A ground-state bootstrap for a spin-½ chain with XIX, XZZ, ZZX, XZ and ZX terms

Each site n ∈ ℤ has a spin ½, with Pauli matrices Xₙ, Yₙ, Zₙ, and

H = Σₙ [−XₙXₙ₊₂ − 0.5 (XₙZₙ₊₁Zₙ₊₂ + ZₙZₙ₊₁Xₙ₊₂) + 0.75 (XₙZₙ₊₁ + ZₙXₙ₊₁)].

Without a trial state, bound ⟨Zₙ⟩ and the energy per site, e, in every translation-invariant ground state.

Bounds are rounded outwards (lower ones down, upper ones up). Widths and percentages come from the printed bounds.

A ground state is stationary and no local operator A can lower its energy, so ⟨[H, A]⟩ = 0 and ⟨A†[H, A]⟩ ≥ 0. Here

[H, Xₙ] = 2i(0.75Xₙ₋₁Yₙ + 0.75YₙXₙ₊₁ − 0.5Xₙ₋₂Zₙ₋₁Yₙ − 0.5Xₙ₋₁YₙZₙ₊₁ − 0.5Zₙ₋₁YₙXₙ₊₁ − 0.5YₙZₙ₊₁Xₙ₊₂),
[H, Yₙ] = 2i(−0.75Xₙ₋₁Xₙ + 0.75Zₙ₋₁Zₙ − 0.75XₙXₙ₊₁ + 0.75ZₙZₙ₊₁ − Xₙ₋₂Zₙ − ZₙXₙ₊₂ + 0.5Xₙ₋₂Zₙ₋₁Xₙ − 0.5Zₙ₋₂Zₙ₋₁Zₙ + 0.5Xₙ₋₁XₙZₙ₊₁ + 0.5Zₙ₋₁XₙXₙ₊₁ + 0.5XₙZₙ₊₁Xₙ₊₂ − 0.5ZₙZₙ₊₁Zₙ₊₂),
[H, Zₙ] = 2i(−0.75Zₙ₋₁Yₙ − 0.75YₙZₙ₊₁ + Xₙ₋₂Yₙ + YₙXₙ₊₂ + 0.5Zₙ₋₂Zₙ₋₁Yₙ + 0.5YₙZₙ₊₁Zₙ₊₂).

A semidefinite program over locally translation-invariant density matrices on four spins gives only ⟨Zₙ⟩ ≥ −1. Each line adds one equation, or the real part of one inequality, rescaled and with its strings translated to the origin. It was picked for its gain and brevity, from up to 12 violated ones tried at that step. Its value at the previous optimum and the program's new bound follow.
- A = Y₁ + iZ₁: ⟨16X₁ − 12Z₁ + 9X₁Z₂ + 9Z₁X₂ + 8Z₁Z₂ − 16X₁X₃ − 8X₁Z₂Z₃ − 8Z₁Z₂X₃⟩ ≤ 0 (was 20.00), and now ⟨Zₙ⟩ ≥ −0.796.
- A = Y₁: ⟨3X₁X₂ − 3Z₁Z₂ + 2X₁Z₃ + 2Z₁X₃ − X₁X₂Z₃ − 2X₁Z₂X₃ − Z₁X₂X₃ + 2Z₁Z₂Z₃⟩ = 0 (was −3.36), and now ⟨Zₙ⟩ ≥ −0.713.
- A = X₁ + X₂ − X₁X₂: ⟨3Z₁ − 3X₁Z₂ − 3Z₁X₂ − 2Z₁Z₂ − X₁Y₂Y₃ + 3X₁Z₂X₃ + 3X₁Z₂Z₃ − Y₁Y₂X₃ + 3Z₁Z₂X₃ − 2X₁Z₂Z₃X₄⟩ ≥ 0 (was −3.26), and now ⟨Zₙ⟩ ≥ −0.678.
- A = X₁Y₂: ⟨3X₁ − 2X₁Z₂ + 3X₁X₂X₃ + 4X₁X₂Z₃ − 3X₁Y₂Y₃ − 3X₁Z₂Z₃ + 4X₁Z₂X₄ − 2X₁X₂Z₃X₄ + 2X₁Z₂Y₃Y₄ + 2X₁Z₂Z₃Z₄⟩ = 0 (was −1.52), and now ⟨Zₙ⟩ ≥ −0.670.

Starting afresh from ⟨Zₙ⟩ ≤ 1:
- A = Y₁: ⟨3X₁X₂ − 3Z₁Z₂ + 2X₁Z₃ + 2Z₁X₃ − X₁X₂Z₃ − 2X₁Z₂X₃ − Z₁X₂X₃ + 2Z₁Z₂Z₃⟩ = 0 (was −1.00), and now ⟨Zₙ⟩ ≤ 0.978.
- A = 2X₁Y₂ − iY₁Y₂: ⟨6X₁ + 17X₁Z₂ + 9Z₁X₂ − 24X₁X₃ − 8X₁Z₂X₃ − 14X₁Z₂Z₃ + 6Z₁X₂Z₃ − 8Z₁X₂X₄ − 4Z₁X₂Z₃Z₄ − 4Z₁Z₂Z₃X₄⟩ ≤ 0 (was 6.06), and now ⟨Zₙ⟩ ≤ 0.957.
- A = X₁ + X₁X₂: ⟨6Z₁ + 9X₁Z₂ + 9Z₁X₂ − 4Z₁Z₂ + 6X₁Z₂X₃ − 8X₁Z₂Z₃ − 8Z₁Z₂X₃ − 4X₁Z₂Z₃X₄⟩ ≤ 0 (was 2.97), and now ⟨Zₙ⟩ ≤ 0.900.
- A = 2Z₂ + iZ₁Y₂: ⟨8Z₁ + X₁Z₂ − 21Z₁X₂ + 48X₁X₃ − 12Z₁Z₃ + 16Z₁X₄ + 12X₁Z₂Z₃ + 16Z₁Z₂X₃ + 8Z₁Z₃Z₄⟩ ≥ 12 (was 6.87), and now ⟨Zₙ⟩ ≤ 0.881.

Starting afresh from e ≤ 1.292:
- A = Z₁Y₂: ⟨3X₁Z₂ + 9Z₁X₂ − 16X₁X₃ − 4X₁Z₂Z₃ − 8Z₁Z₂X₃⟩ ≤ 0 (was 17.28), and now e ≤ 0.540.
- A = X₂ − iX₁Y₂: ⟨2Z₁ − 6X₁Z₂ − 3Z₁X₂ + X₁X₃ + 5X₁Z₂Z₃ + 3Z₁Z₂X₃ + 2X₁Z₃X₄⟩ ≥ 3 (was −6.95), and now e ≤ 0.162.
- A = 3Y₁Y₂ − Z₁X₂: ⟨27X₁Z₂ + 42Z₁X₂ − 85X₁X₃ − 9Z₁Z₃ + 12X₁Z₄ − 19X₁Z₂Z₃ − 21Z₁Z₂X₃ + 6Z₁Z₂Z₄ + 6X₁Z₃X₄⟩ ≤ 0 (was 18.52), and now e ≤ −0.001.

The state may be averaged over complex conjugation and over the Pauli strings that commute with H, which settles many equations. With the remaining ones that fit the window (for single strings A within it), and the inequalities of all A on k adjacent spins, the bounds are as follows. Widths are those of e, relative to the estimate |e| ≈ 1.71805 from the trial state below.

spins | k | equations | ⟨Zₙ⟩ | e | width / |e| | time
3 | 1 | 1 | −0.696 to 0.967 | −1.984 to 0.190 | 127% | 0.06 s
4 | 2 | 5 | −0.657 to 0.469 | −1.770 to −0.351 | 83% | 0.2 s
5 | 3 | 22 | −0.641 to 0.357 | −1.7314 to −0.988 | 43% | 2 s
6 | 3 | 92 | −0.639 to 0.351 | −1.731 to −1.038 | 40% | 27 s

A matrix-product state of bond dimension 32 has ⟨Zₙ⟩ = −0.6350 and proves e ≤ −1.71805. On five spins:

conditions | ⟨Zₙ⟩
equations only | −0.776 to 0.874
equations, k = 1 | −0.659 to 0.873
equations, k = 2 | −0.646 to 0.393
equations, k = 3 | −0.641 to 0.357
e ≤ −1.71805 only | −0.673 to −0.437
equations, k = 3, e ≤ −1.71805 | −0.638 to −0.493

The interval from commutators, of width 0.998, is 4.2 times wider than the one from the trial energy, of width 0.236. On five spins positivity alone gives e ≥ −1.7341, and commutators raise that to −1.7314, closing about 17% of its gap to −1.71805. Without a trial state, the best bounds are −0.639 ≤ ⟨Zₙ⟩ ≤ 0.351 and −1.731 ≤ e ≤ −1.038. They come from the first table's row for six spins. The programs' certificates are not printed.